Ground state of a quantum graph with one independent loop and three Dirichlet ends

The wires are AB, AD, DF, EH, FH, BO of length 1; BE, DG, HI, EO of length 2; AC, FO of length 4. On each, the Hamiltonian is −d²/dx². At an end marked O, ψ = 0. At the vertices A to I, ψ is continuous and its outgoing slopes add up to zero. Bound the lowest level λ₁.

Bounds are rounded outwards (lower ones down, upper ones up), and the tabulated energies are rounded up. Gaps come from the printed bounds.

The total length is 22, and cutting AC, DG or HI would isolate a part from O, so rearrangement onto an interval with one free end gives λ₁ ≥ π²/1936 ≥ 0.00509.

The torsion function w solves −w″ = 1. Its vertex values, named after the vertices, obey Σ(own − neighbour's)/ℓ = Σℓ/2, summed over a vertex's wires, of lengths ℓ:

9A − 4B − C − 4D = 12
−2A + 5B − E = 4
−A + C = 8
−2A + 5D − 2F − G = 4
−B + 4E − 2H = 5
−4D + 9F − 4H = 12
−D + G = 2
−2E − 2F + 5H − I = 4
−H + I = 2

So (A, B, C, D, E, F, G, H, I) = (718, 424, 1086, 782, 500, 708, 874, 673, 765)/46.

wire | ℓ | w, with x from the first end | maximum | ∫w | ∫w²
AB | 1 | 359/23 − 271x/46 − x²/2 | 359/23 at A | 12.496 | 159.56
AC | 4 | 359/23 + 4x − x²/2 | 543/23 at C | 83.768 | 1777.03
AD | 1 | 359/23 + 87x/46 − x²/2 | 17 at D | 16.388 | 268.72
BE | 2 | 212/23 + 42x/23 − x²/2 | 10.88 at x = 42/23 | 20.754 | 215.86
DF | 1 | 17 − 51x/46 − x²/2 | 17 at D | 16.279 | 265.22
DG | 2 | 17 + 2x − x²/2 | 19 at G | 110/3 | 672.93
EH | 1 | 250/23 + 98x/23 − x²/2 | 673/46 at H | 77/6 | 165.87
FH | 1 | 354/23 − 6x/23 − x²/2 | 354/23 at F | 15.094 | 227.88
HI | 2 | 673/46 + 2x − x²/2 | 765/46 at I | 31.928 | 510.39
BO | 1 | 212/23 − 401x/46 − x²/2 | 212/23 at B | 4.692 | 29.10
EO | 2 | 250/23 − 102x/23 − x²/2 | 250/23 at E | 11.536 | 86.28
FO | 4 | 354/23 − 85x/46 − x²/2 | 354/23 at F | 36.116 | 406.48

For a positive function, the least value of −w″/w is a lower bound (Barta), so λ₁ ≥ 1/max w ≥ 0.04235. As a trial state, w gives λ₁ ≤ ∫w/∫w² ≈ 298.55/4785.3, at most 0.06239.

Grounding one more vertex (ψ = 0 there) gives a lowest level of at most λ₂. The new torsion function peaks at 148/15 for A, 521/33 for B, 14.55 for C, 12.28 for D, 169/9 for E, 77/5 for F, 18.18 for G, 17.50 for H and 20.81 for I. With A grounded it has B = 29/15, C = 8, D = 151/30, E = 17/3, F = 106/15, G = 211/30, H = 118/15, I = 148/15 and peaks at I, so Barta gives λ₂ ≥ 0.101.

The energy of w is 298.55/4785.3 ≈ 0.062389, and its variance is 22/4785.3 − 0.062389² ≈ 0.000705. Temple's bound is 0.062389 − 0.000705/(0.101 − 0.062389), so λ₁ ≥ 0.04412, above Barta's 0.04235. Each further step solves −v″ = w and replaces w by v. The table gives its energy and variance, and Temple's bound both with λ₂ ≥ 0.101 and with λ₂ ≥ 0.151, which an exact count of levels proves.

step | upper | variance | lower, with 0.101 | with 0.151 | smaller gap/upper | time so far
1 | 0.062389 | 0.000705 | 0.04412 | 0.05443 | 13% | <1 ms
2 | 0.06059 | 2.5×10⁻⁵ | 0.05997 | 0.06031 | 0.46% | 3 ms
3 | 0.060379 | 3.6×10⁻⁶ | 0.060290 | 0.060339 | 0.066% | 6 ms
4 | 0.0603461 | 5.6×10⁻⁷ | 0.0603323 | 0.0603399 | 0.010% | 8 ms